8 repelling beads joined by 9 springs

Classical beads a to h move in a plane. Each of the springs ab, ad, bc, cd, ce, ef, eh, fg, gh has the energy r²/2, and each of the 28 pairs of beads adds 1/r³, r being their distance. Springs can cross. Enclose the lowest energy E₀.

Bounds are rounded outwards (lower ones down, upper ones up), the best c down, and energies in other dimensions up. Unless stated otherwise, gaps come from the printed bounds.

For any w > 0, 1/r³ ≥ m(w) − wr²/2 with m = (5/2)(w/3)^(3/5), and equality at w = 3/r⁵. Giving each pair a weight w leaves Σ m(w) plus a quadratic form in the positions, with the matrix Ω = L − L(w), where L is the springs' graph Laplacian and L(w) that of the weights. So Ω ⪰ 0 proves E₀ ≥ Σ m(w).

Equal weights. The degrees are 2, 2, 3, 2, 3, 2, 2, 2, and det(λ − L) = λ(λ − 2)³(λ − 4)(λ³ − 8λ² + 16λ − 4). Its lowest nonzero root, 0.29072, must cover the eigenvalue 8w of L(w), so w = 0.03634 and E₀ ≥ 4.95.

Paths. There are 9, 8, 6, 4, 1 pairs at graph distances D = 1, 2, 3, 4, 5. Try w = c/D⁵. By Cauchy–Schwarz a pair's r² is at most D times the sum of r² along a shortest path, so it loads each spring there by c/D⁴, shared equally among such paths. The loads, divided by c, are
ce: 1 + 4/16 + 6/81 + 4/256 + 1/625 = 1.3413
bc cd ef eh: 1 + 2/16 + (5/2)/81 + 2/256 + (1/2)/625 = 1.1645
ab ad fg gh: 1 + 1/16 + (1/2)/81 + 1/256 + (1/2)/625 = 1.0734
Loads up to 1 keep Ω ⪰ 0, so c ≈ 0.7455. The unrounded c gives m ≈ 1.0843, 0.1355, 0.0402, 0.0169, 0.0087 and E₀ ≥ 11.16. Testing Ω directly allows c = 0.8264, for 11.87.

Free weights. E is convex in the Gram matrix of the beads, so its minimum in 7 dimensions is easy to find, and its unrounded distances give the best w, here rounded down.
pairs | D | r | w | m | r in 2D
ab ad fg gh | 1 | 1.285 | 0.856 | 1.1780 | 1.28
bc cd ef eh | 1 | 1.321 | 0.746 | 1.0847 | 1.32
ce | 1 | 1.351 | 0.666 | 1.0133 | 1.35
ac eg | 2 | 1.920 | 0.115 | 0.3533 | 1.92
bd fh | 2 | 1.762 | 0.176 | 0.4560 | 1.76
be cf ch de | 2 | 2.496 | 0.0309 | 0.1606 | 2.50
ae cg | 3 | 3.271 | 0.00801 | 0.0714 | 3.27
bf bh df dh | 3 | 3.546 | 0.00535 | 0.0561 | 3.32–3.76
af ah bg dg | 4 | 4.345 | 0.00193 | 0.0304 | 4.35
ag | 5 | 5.190 | 0.000796 | 0.0179 | 5.20
Ω has the diagonal 0.16, 0.178, 0.657, 0.178, 0.657, 0.178, 0.16, 0.178, and exact elimination finds only the positive pivots 0.160, 0.05, 0.112, 0.004, 0.146, 0.003, 0.003. So E₀ ≥ 12.831. Weights of 14 digits (<0.01 s) give 12.8393, and with the best of 150 descents in 2D,
12.8393 ≤ E₀ ≤ 12.8420.

Relative to the upper bound, the gap is 61% with equal weights, 13% with paths, 7.6% with the best c and 0.021% with free weights. The relaxed optimum spans 3 dimensions (numerically), with Σx² = 25.4, 1.55, 1.55 along its principal axes. The trial has Σx² = 25.5, 3.09. Of the gap, from unrounded values, under 0.1% is the quadratic form Ω, and the tangents lose over 99.9%, led by the row of bf (99.4%). The best energies found in 1D (19.1487) and in 3D (12.8394) obey the same bound.